The ground state's angular momentum in a quantum ring in a uniform field

The Hamiltonian H = (−i∇ − A)² + 4r² acts on the continuum ring 1/2 < r < 1, with ∂ψ/∂r = 0 at r = 1/2 and ψ = 0 at r = 1. The field is B = 2, in the hole too, so A_φ = r. Which angular factor e^(imφ) has the lowest level E, and what is E?

Bounds are rounded outwards (lower ones down, upper ones up). Gaps come from the printed numbers.

The enclosed flux is Φ = r² quanta, and sector m has the potential (m − Φ)²/r² + 4r². Since 0.25 ≤ Φ ≤ 1, any m < 0 or m > 1 has a higher potential everywhere than the nearer of those two, and can't be lowest. Put r = 1/2 + ½x and call the radial function f(x). For f > 0 obeying the boundary conditions, a sector's lowest level lies within the range of Hf/f (Barta). When its numerator and denominator are expanded in x^j(1 − x)^(n − j), with n the larger degree, Hf/f is a weighted mean of the ratios of their coefficients. Numerical solutions suggest separating the sectors at 15.4.

m = 0: Hf = [−(16 + 16x)f″ − 16f′ + (5 + 15x + 15x² + 5x³)f]/(4 + 4x), with f′(0) = 0.
  f = (1 − x)(28 + 28x − 20x² − 3x³ + 3x⁴), f′ = −96x + 51x² + 24x³ − 15x⁴,
  Hf/f = (1676 + 3536x + 116x² − 955x³ − 190x⁴ − 100x⁵ + 30x⁶ + 15x⁷)/(112 + 224x + 32x² − 92x³ + 12x⁵).
The ratios are 1676/112 ≈ 14.96, 15268/1008 ≈ 15.15, 56528/3728 ≈ 15.16, 111325/7348 ≈ 15.15, 126530/8352 ≈ 15.15, 82996/5492 ≈ 15.11, 28968/1944 ≈ 14.90, 4128/288 ≈ 14.33, all below 15.4.

m = 1: Hf = [−(16 + 32x + 16x²)f″ − (16 + 16x)f′ + (13 + 4x + 22x² + 20x³ + 5x⁴)f]/(4 + 8x + 4x²).
  f = (1 − x)(9 + 9x − 5x² − 2x³ + x⁴), f′ = −28x + 9x² + 12x³ − 5x⁴,
  Hf/f = (565 + 1657x + 1273x² − 20x³ − 280x⁴ − 95x⁵ − 43x⁶ + 10x⁷ + 5x⁸)/(36 + 108x + 88x² − 12x³ − 32x⁴ + 4x⁶).
The ratios are 565/36 ≈ 15.69, 6177/396 ≈ 15.60, 28692/1852 ≈ 15.49, 74055/4800 ≈ 15.43, 116260/7528 ≈ 15.44, 113680/7308 ≈ 15.56, 67504/4288 ≈ 15.74, 22176/1392 ≈ 15.93, 3072/192 ≈ 16.00, all above 15.4.

So the ground state has m = 0. Polynomials fitted to flatten Hf/f about the numerical energies, checked exactly, for it and for m = 1, which lies about 0.482 higher:
degree | E ≥ | E ≤ | m = 1 level ≥ | ≤ | E's gap/splitting | seconds
3 | 14.5 | 19.0 | 15.1 | 18.0 | 9.3 | 0.005
4 | 14.6 | 16.2 | 14.9 | 17.3 | 3.3 | 0.008
6 | 15.069 | 15.110 | 15.551 | 15.593 | 0.085 | 0.01
8 | 15.09017 | 15.09088 | 15.57198 | 15.57213 | 0.0015 | 0.02
11 | 15.0905333 | 15.0905396 | 15.5720573 | 15.5720614 | 1.3e-5 | 0.03
15 | 15.0905364785 | 15.0905364858 | 15.5720593424 | 15.5720593486 | 1.5e-8 | 0.06

The candidate sectors' lowest levels are about 15.0905 (m = 0) and 15.5721 (m = 1).

The lowest sector as B is scaled:
factor | m | lower | upper
0.3 | 0 | 14.6880 | 14.6881
0.55 | 0 | 14.7820 | 14.7821
0.85 | 0 | 14.9678 | 14.9679
1 | 0 | 15.0905 | 15.0906
1.1 | 0 | 15.1833 | 15.1834